Searching for the best lower bound from a fixed number of operators: two C–C σ bonds and one C–H σ bond of housane with its C5–H13 bond stretched to 1.20 Å

Housane (C₅H₈, SMILES C1CC2CC12, with its heavy atoms numbered from the left), with its C5–H13 bond stretched from 1.08 to 1.20 Å. Bond lengths in Å: C4–C5 1.50; C3–C5 1.51. We keep 6 electrons in 6 atom-centred combinations of RHF/6-31G orbitals, and freeze the other 32. They are 1 = sp(C4→C5), 2 = sp(C5→C4), 3 = sp(C3→C5), 4 = sp(C5→C3), 5 = sp(C5→H13), 6 = s(H13).

Let a_p and b_p remove an up and a down electron from orbital p, and E_pq = a_p†a_q + b_p†b_q. Then H = Σ h_pq E_pq + ½ Σ (pq|rs) (E_pq E_rs − δ_qr E_ps) is defined by these rounded integrals, with h_pq = h_qp and (pq|rs) = (qp|rs) = (rs|pq). Any others are set to zero. That can drop small repulsion integrals, apart from their mean field, which we add to h. With that and the rounding, this H is only a model of the active space. Energies are in millihartree.
h11 = −2184, h22 = −2776, h33 = −2142, h44 = −2762, h55 = −2809, h66 = −2031, h12 = −419, h13 = −114, h14 = −152, h15 = −42, h16 = −37, h23 = −150, h24 = −116, h25 = −84, h26 = −39, h34 = −396, h35 = −22, h36 = −33, h45 = −72, h46 = −30, h56 = −321
(11|11) = 761, (11|22) = 467, (11|33) = 330, (11|44) = 370, (11|55) = 350, (11|66) = 236, (22|22) = 779, (22|33) = 364, (22|44) = 629, (22|55) = 641, (22|66) = 356, (33|33) = 758, (33|44) = 453, (33|55) = 341, (33|66) = 230, (44|44) = 757, (44|55) = 640, (44|66) = 359, (55|55) = 804, (55|66) = 471, (66|66) = 781
(12|12) = 13, (24|24) = 60, (25|25) = 66, (34|34) = 13, (45|45) = 68, (56|56) = 12
(11|12) = 12, (11|15) = −27, (11|23) = 8, (11|24) = 40, (11|25) = 18, (11|26) = 14, (11|45) = −12, (11|46) = 8, (11|56) = −8, (22|12) = 15, (22|14) = 13, (22|23) = 15, (22|24) = 44, (22|25) = 28, (22|26) = 19, (22|35) = 13, (22|45) = −29, (22|46) = 15, (22|56) = −23, (33|14) = 9, (33|24) = 42, (33|25) = −15, (33|26) = 8, (33|34) = 11, (33|35) = −27, (33|45) = 17, (33|46) = 15, (33|56) = −8, (44|14) = 15, (44|15) = 13, (44|23) = 13, (44|24) = 48, (44|25) = −19, (44|26) = 14, (44|34) = 13, (44|45) = 26, (44|46) = 18, (44|56) = −21, (55|12) = −11, (55|14) = 13, (55|15) = 23, (55|23) = 14, (55|25) = 16, (55|34) = −12, (55|35) = 21, (66|15) = 14, (66|24) = −11, (66|25) = 12, (66|26) = −17, (66|35) = 13, (66|46) = −14, (66|56) = 11
(25|45) = −8, (34|45) = 8

E₀ is the lowest energy of this finite-basis H for 6 electrons with total spin 0. ⟨H⟩ is linear in the moments γ_pq = ⟨E_pq⟩ and Γ(pq|rs) = ⟨E_pq E_rs⟩ − δ_qr γ_ps, the spin-free one- and two-electron reduced density matrices (RDMs). As H is real, we can take the state to be real, with γ_pq = γ_qp and Γ(pq|rs) = Γ(rs|pq) = Γ(qp|sr). Minimizing ⟨H⟩ over all values of the moments that meet a chosen set of necessary conditions is a semidefinite program, and gives a lower bound (the variational 2-RDM method, or bootstrap).

Our operators are the excitations E_pq, the triplet excitations M_pq = √6 b_p†a_q, the singlet pairs S_pq = b_q a_p + b_p a_q, the triplet pairs T_pq = √6 a_q a_p, the hole pairs S† and T†, and c_p = √2 a_p and c†. The square roots only clear fractions. Averaging a state over all directions of its spin leaves γ and Γ unchanged, so we always do so, for trial states too. Then γ and Γ determine the averages of our operators' products. Normal ordering gives
⟨E_pq†E_rs⟩ = δ_pr γ_qs + Γ(qp|rs)

The N-representability conditions that we impose are:
- Sum rules, two for the number of electrons and one for the total spin: Σ γ_pp = 6, Σ_r Γ(pq|rr) = 5γ_pq and Σ_r Γ(pr|rq) = −γ_pq.
- Box bounds: 0 ≤ γ_pp ≤ 2, 0 ≤ Γ(pp|qq) ≤ 4, and any other γ is within ±1 and Γ within ±2.
- ⟨A†A⟩ ≥ 0 for each single operator A above.
- The square O†O has ⟨O†O⟩ ≥ 0 for every real combination O of the operators in a chosen basis, so that their moment matrix ⟨A†B⟩ is positive semidefinite. It has a block for each type of operator, and the constant 1 counts as type E. Complete blocks give the P (S, T), Q (S†, T†) and G (E, M) conditions.

This H is small enough to diagonalize, so we do that first. To make a trial state, we take the main kets of the exact lowest state, and optimize and round their amplitudes. This trial state, which we don't normalize, gives an upper bound. In its kets, pq creates the singlet pair a_p†b_q† + a_q†b_p†, and pp creates a_p†b_p†.
ψ = 50|12 34 56⟩ + 46|12 34 55⟩ + 44|11 34 56⟩ + 43|12 33 56⟩ + 43|12 44 56⟩ + 43|22 34 56⟩ + 42|11 34 55⟩ + 41|12 33 55⟩ + 40|11 44 56⟩ + 39|22 33 56⟩ + 37|12 34 66⟩ + 36|11 44 55⟩ + 36|12 44 55⟩ + 36|22 34 55⟩ + 35|22 33 55⟩ + 33|11 33 55⟩ + 33|12 44 66⟩ + 33|22 34 66⟩ + 31|11 33 56⟩ + 31|22 44 56⟩ + 29|11 34 66⟩ + 28|11 44 66⟩ + 28|12 33 66⟩ + 28|22 33 66⟩ + 26|22 44 66⟩ + 25|22 44 55⟩ + 19|11 33 66⟩ − 7|11 23 55⟩ − 7|11 23 56⟩ − 7|14 33 56⟩ − 6|11 24 56⟩ + 6|13 22 56⟩ + 6|13 44 56⟩ − 6|14 33 55⟩ − 6|24 33 56⟩ − 5|11 23 66⟩ − 5|11 24 55⟩ + 5|13 22 55⟩ + 5|13 44 55⟩ − 5|14 33 66⟩ − 5|24 33 55⟩ − 4|11 24 66⟩ + 4|13 22 66⟩ + 4|13 44 66⟩ + 4|14 22 55⟩ + 4|14 22 56⟩ + 4|23 44 55⟩ + 4|23 44 56⟩ − 4|24 33 66⟩ − 3|12 36 55⟩ + 3|14 22 66⟩ + 3|23 44 66⟩ + 2|11 36 45⟩ − 2|11 36 55⟩ + 2|14 26 35⟩ + 2|15 23 46⟩ + 2|16 25 33⟩ + 2|16 25 44⟩ + 2|22 35 66⟩ + 2|22 36 45⟩ − 2|22 36 55⟩ + |12 35 66⟩ − |12 36 44⟩ − |16 34 55⟩
Its energy is U ≈ −10512.624, and its correlation energy, counted from the determinant of its most occupied natural orbitals, is 54. The orbitals hold 1.01, 0.99, 1.00, 1.00, 1.09 and 0.91 electrons. By the gap we mean U minus the lower bound, and by a gain or loss a rise or fall of the lower bound. We also solve with complete blocks beforehand, and use that bound and E₀ to judge our progress and decide when to stop.

We start with these operators in the basis:
Complete blocks: M, S, S†, T†
The bound is then −10637.9.

We may add 6 operators, and want the smallest gap. We first choose them greedily. At each step we look for single operators or small groups that would rule out the current minimizer, and shortlist them, mainly by cheap estimates that use ψ. We try each candidate by solving again, and keep the one that raises the bound most per operator. Those that we show or work through are picked afterwards: the winner, and a sample that favours large gains and violations. Choices are made before rounding, and ties or very near ties are broken arbitrarily. Gains, losses and computed bounds follow from the rounded gaps, so a very small gain or loss shows as zero. Moments, matrix entries, weights and other diagnostics are each rounded from unrounded values, so they can disagree in the last digits, or show as zero when small. Numbers are computed in floating point unless they are called proved. Proved bounds are rounded outwards, and the windows between them come from the printed numbers, as do percentages. By the minimizer we mean the optimal moments, taken near their analytic centre if they aren't unique.

Step 1. The gap is 125.3. We try 13 candidates, and show 7.
(a) The minimizer has Γ(22|33) = 1.355 (1.02 in ψ), γ22 = 1.00, γ33 = 1.00, Γ(22|22) = 0.32 and Γ(33|33) = 0.32. For O = E22 − E33,
⟨O†O⟩ = [γ22 + Γ(22|22)] + [γ33 + Γ(33|33)] − 2Γ(22|33) = 1.320 + 1.320 − 2.710 = −0.070, against 0.76 in ψ.
Adding E22 and E33 gains 1.1.
(b) The minimizer has Γ(33|55) = 1.45 (1.11 in ψ), Γ(11|55) = 1.46 (1.13 in ψ), Γ(11|33) = 0.64 (0.98 in ψ), γ11 = 1.00, γ55 = 1.09, Γ(11|11) = 0.32 and Γ(55|55) = 0.42. For O = E55 − 0.6 E11 − 0.6 E33,
⟨O†O⟩ = [γ55 + Γ(55|55)] + 0.36[γ11 + Γ(11|11)] + 0.36[γ33 + Γ(33|33)] − 1.2Γ(11|55) − 1.2Γ(33|55) + 0.72Γ(11|33) = 1.51 + 0.48 + 0.48 − 1.75 − 1.74 + 0.46 = −0.56, against 0.63 in ψ.
Adding E11, E33 and E55 gains 28.4.
(c) The minimizer has Γ(22|66) = 1.26 (0.92 in ψ), Γ(33|66) = 0.54 (0.89 in ψ), γ66 = 0.91 and Γ(66|66) = 0.23. For O = E22 − 0.6 E33 − 0.6 E66,
⟨O†O⟩ = [γ22 + Γ(22|22)] + 0.36[γ33 + Γ(33|33)] + 0.36[γ66 + Γ(66|66)] − 1.2Γ(22|33) − 1.2Γ(22|66) + 0.72Γ(33|66) = 1.32 + 0.48 + 0.41 − 1.63 − 1.51 + 0.39 = −0.54, against 0.65 in ψ.
Adding E22, E33 and E66 gains 25.8.
Gains from other candidates: E11 and E44 → 1.1; E11 and E55 → 1.2; E22 and E66 → 1.1; E44 and E66 → 1.1.
We keep E11, E33 and E55.

The dual solution is a certificate: it writes ⟨H⟩ as the bound plus nonnegative terms, such as weighted squares. A term's slack is its value in ψ, so the slacks add up to the gap and show where the bound, or ψ, falls short. In a tight certificate, an operator's square can therefore have a large weight only if the operator nearly annihilates ψ. A certificate's split into squares isn't unique, so squares that we quote in different places can come from different splits. In tables, O combines the new operators, and perhaps some already in the basis, so that its square has a negative average at the minimizer.

Step 2. The gap is 96.9. We try 29 candidates, and show 7.
Terms with most slack, taking at most one from each block: the square of E55 − 0.6 E11 − 0.6 E33 with weight 87 has 54.
The minimizer has Γ(11|33) = 0.774 (0.98 in ψ), Γ(33|55) = 1.293 (1.11 in ψ), Γ(11|55) = 1.301 (1.13 in ψ), γ11 = 1.015, γ33 = 1.008, γ55 = 1.080, Γ(11|11) = 0.39, Γ(33|33) = 0.39 and Γ(55|55) = 0.47. For O = E55 − 0.9 E11 − 0.9 E33 + 0.8,
⟨O†O⟩ = [γ55 + Γ(55|55)] + 0.81[γ11 + Γ(11|11)] + 0.81[γ33 + Γ(33|33)] + 0.64 − 1.8Γ(11|55) − 1.8Γ(33|55) + 1.6γ55 + 1.62Γ(11|33) − 1.44γ11 − 1.44γ33 = 4.460 (diagonal) − 4.600 (cross terms) = −0.140, against 0.93 in ψ.
Adding the constant gains 8.5.
Other candidates:
add | O | ⟨O†O⟩ | in ψ | gain
E12 | E11 − 0.8 E55 − 0.7 E12 + 0.6 E33 | −0.40 | 0.34 | 29.9
E22 | E33 − 0.9 E55 + 0.5 E11 − 0.5 E22 | −0.17 | 1.0 | 8.0
E32, E41 | E55 + 0.9 E32 + 0.8 E41 − 0.6 E11 − 0.6 E33 | −0.055 | 0.78 | 1.5
E34 | E33 − 0.8 E55 − 0.7 E34 + 0.6 E11 | −0.40 | 0.35 | 29.9
E56 | E55 − 0.5 E56 − 0.4 E11 − 0.4 E33 | −0.18 | 0.21 | 30.9
E65 | E55 − 0.8 E11 − 0.8 E33 + 0.5 E65 | −0.40 | 0.47 | 29.4
We keep E56, which moves an electron from s(H13) to sp(C5→H13). The operator E56 − 0.9 E55 takes an electron from the antibonding combination of s(H13) and sp(C5→H13), φ6 − 0.9φ5 (where φ_p is orbital p), which holds only 0.02 electrons. So its square averages to only 0.064 in ψ, against 1.5 for E56 alone. The new certificate has E56 in the square of E55 − 0.62 E56 − 0.27 E33 − 0.27 E11, with weight 217, and its cross terms with E56 supply −268 of the coefficient −642 of γ56 in ⟨H⟩.

Step 3. The gap is 66.0. We try 30 candidates, and show 8.
Slack in each block or other part of the certificate, leaving out any that rounds to zero: E 18, M 23, S 10, S† 6, T† 9.
Terms with most slack: the square of E55 − 0.62 E56 − 0.27 E33 − 0.27 E11 with weight 217 has 18; the square of M14 + 0.44 M24 − 0.42 M32 + 0.37 M34 + … with weight 50 has 7; the square of T24† + 0.36 T14† + 0.34 T23† − 0.25 T26† + … with weight 48 has 7.
The minimizer has Γ(11|33) = 0.74 (0.98 in ψ). For A = E11, B = E12, C = E55 and D = E33,
⟨A†A⟩ = γ11 + Γ(11|11) = 1.39
⟨A†B⟩ = γ12 + Γ(11|12) = 1.434, ⟨B†B⟩ = γ22 + Γ(12|21) = 1.61
⟨A†C⟩ = Γ(11|55) = 1.18, ⟨B†C⟩ = Γ(12|55) = 1.01, ⟨C†C⟩ = γ55 + Γ(55|55) = 1.54
⟨A†D⟩ = Γ(11|33) = 0.74, ⟨B†D⟩ = Γ(12|33) = 0.96, ⟨C†D⟩ = Γ(33|55) = 1.17, ⟨D†D⟩ = γ33 + Γ(33|33) = 1.38
So O = A − 0.8B − 0.6C + 0.5D has ⟨O†O⟩ = −0.15, against 0.21 in ψ.
Adding E12 gains 13.5.
Gains from other candidates: E12 and E22 → 23.0; E12 and E65 → 23.4; E23 → 0.8; E31 → 0.8; E34 and E44 → 23.6; E34 and E65 → 23.3; E65 → 12.0.
We keep E12, which moves an electron from sp(C5→C4) to sp(C4→C5). The operator E12 − E11 takes an electron from the antibonding combination of sp(C5→C4) and sp(C4→C5), φ2 − φ1, which holds only 0.03 electrons. So its square averages to only 0.066 in ψ, against 1.6 for E12 alone. The new certificate has E12 in the square of E55 − 0.64 E11 − 0.59 E56 + 0.47 E12 + …, with weight 150.

Step 4. The gap is 52.5. We try 24 candidates, and show 7.
The off-diagonal moments that lower the minimizer's energy most, relative to ψ, are Γ(22|45) = 0.08 (0.01 in ψ; coefficient −58 in ⟨H⟩, counting every term with this moment), Γ(25|52) = −0.59 (−0.55 in ψ; coefficient 66 in ⟨H⟩) and γ45 = 0.028 (0.013 in ψ; coefficient −144 in ⟨H⟩).
The minimizer has Γ(11|44) = 1.25 (1.04 in ψ) and Γ(11|11) = 0.36 (0.43 in ψ). For A = E11, B = E12 and C = E44,
⟨A†A⟩ = γ11 + Γ(11|11) = 1.36
⟨A†B⟩ = γ12 + Γ(11|12) = 1.42, ⟨B†B⟩ = γ22 + Γ(12|21) = 1.62
⟨A†C⟩ = Γ(11|44) = 1.25, ⟨B†C⟩ = Γ(12|44) = 0.93, ⟨C†C⟩ = γ44 + Γ(44|44) = 1.35
So O = A − 0.6B − 0.5C has ⟨O†O⟩ = −0.12, against 0.13 in ψ.
Adding E44 gains 7.8.
Other candidates:
add | O | ⟨O†O⟩ | in ψ | gain
1 | E11 − 0.7 E12 + 0.5 E33 − 0.9 | −0.10 | 0.11 | 8.5
E14 | E55 − 0.8 E11 + 0.6 E12 − 0.5 E56 − 0.45 E33 + 0.2 E14 | −0.0093 | 0.14 | 0.4
E22 | E12 − E33 − 0.9 E11 + 0.9 E22 | −0.35 | 0.49 | 9.5
E35 | E55 − 0.75 E11 + 0.57 E12 − 0.55 E56 − 0.44 E33 + 0.1 E35 | −0.0051 | 0.12 | 0.4
E54 | E55 − 0.64 E11 − 0.6 E56 + 0.5 E12 − 0.4 E33 − 0.1 E54 | −0.0054 | 0.092 | 0.5
E65 | E11 + 0.7 E33 − 0.6 E12 − 0.6 E55 − 0.4 E65 | −0.11 | 0.20 | 9.9
We keep E65, which moves an electron from sp(C5→H13) to s(H13).

With 6 operators added, the bound is −10555.2 and the gap is 42.6.

Later choices can make earlier ones redundant, so we next try swaps. We take out each of the added operators in turn, try up to 20 likely others in its place, and list the best of them. For up to seven rounds we make the best swap, unless it gains very little. After the first round, a table may show only the best swap and a random sample of the others.

Swap 1. The gap is 42.6.
Terms with most slack: the square of E55 − 0.86 E11 − 0.54 E33 + 0.49 E12 + … with weight 122 has 12; the square of M14 − 0.72 M13 + 0.71 M44 − 0.67 M31 + … with weight 37 has 5; the square of T24† − 0.74 T26† − 0.6 T12† − 0.39 T25† + … with weight 17 has 2.8.
take out | gap without it | put in | gap then
E11 | 86.3 | E22 | 68.2
E12 | 54.0 | E34 | 42.7
E33 | 94.4 | E44 | 53.0
E55 | 118.7 | 1 | 76.9
E56 | 52.3 | E21 | 43.3
E65 | 52.5 | E22 | 43.0
These swaps would gain very little, if anything, so we stop.

A greedy search favours the blocks that it has already opened. So for each block that lacks more than 6 operators at the start, we also try filling it first, and using the others only once it stops gaining. In both stages we undo any last steps that gain little per operator. These are the operators picked, with the gap after each:
Block E first: we end with the same operators as the greedy search.
Block T first: we find no operator or small group in it that is worth adding.
We also try a beam search, with a tighter shortlist. It extends each basis by only its most promising candidates, and keeps the best four such bases of each size, counting those with equal gaps as one. It picks these, with the gap after each: E22 and E33 → 124.2; E43 and E55 → 65.0; E12 → 44.7; E11 → 40.7.

We can also work downwards, by completing blocks and then repeatedly dropping the new operators that the certificate needs least, until few enough are left:
blocks completed | new operators | gap with them all | left after pruning | gap
E | 37 | 6.11 | 1, E21, E22, E44, E55, E65 | 44.0
all | 64 | 6.08 | E11, E12, E21, E44, E55, E56 | 42.9
We also try completing block T, but even that doesn't beat the greedy choice, so we don't prune it.

The best choice that we kept is E11, E12, E22, E33, E43 and E55, with a gap of 40.7 against the greedy 42.6. It has 4 operators in common with the greedy choice.

Completing every block, which gives all of P, Q and G, would leave a gap of 6.08. Adding the T1 and T2 conditions as well, ⟨O†O + OO†⟩ ≥ 0 for every cubic O, would leave 2.183.

The sum-of-squares certificate for the conditions that we chose, rounded to rational numbers and verified in exact arithmetic, proves E₀ ≥ −10553.4. These are some of its main squares:
weight | operator | slack
116 | E33 − 0.73 E22 − 0.65 E12 + 0.6 E43 + … | 14.9
105 | S66† + 0.71 S56† − 0.25 S55† − 0.22 S45† + … | 0.9
94 | S66 − 0.77 S56 + 0.19 S45 − 0.12 S36 + … | 0.7
77 | M55 + 0.64 M44 + 0.6 M66 + 0.57 M11 + … | 0.8
44 | M31 + 0.65 M41 − 0.5 M32 − 0.3 M14 + … | 1.7
31 | M66 − 0.71 M65 + 0.61 M56 + 0.58 M11 + … | 1.4
To see why E22 and E33 go together, note that E22|12 34 56⟩ = E33|12 34 56⟩. So this ket of ψ is annihilated by E22 − E33. Its square averages to 0.76 in ψ, against 1.4 for E22 alone.
The operator S66† + 1.1 S56† puts an electron into the bonding combination of s(H13) and sp(C5→H13), φ6 + 1.1φ5, which already holds 1.98 electrons. So its square averages to only 0.047 in ψ, against 1.0 for S66† alone.
The operator S66 − 0.9 S56 takes an electron from the antibonding combination of s(H13) and sp(C5→H13), φ6 − 0.9φ5, which holds only 0.02 electrons. So its square averages to only 0.040 in ψ, against 0.63 for S66 alone.

With the trial state, we have proved −10553.4 ≤ E₀ ≤ −10512.6, a window of 40.8, or 76% of ψ's correlation energy. Our earlier diagonalization gave E₀ ≈ −10514.8, so the lower bound is off by 38.6 and the upper by 2.2.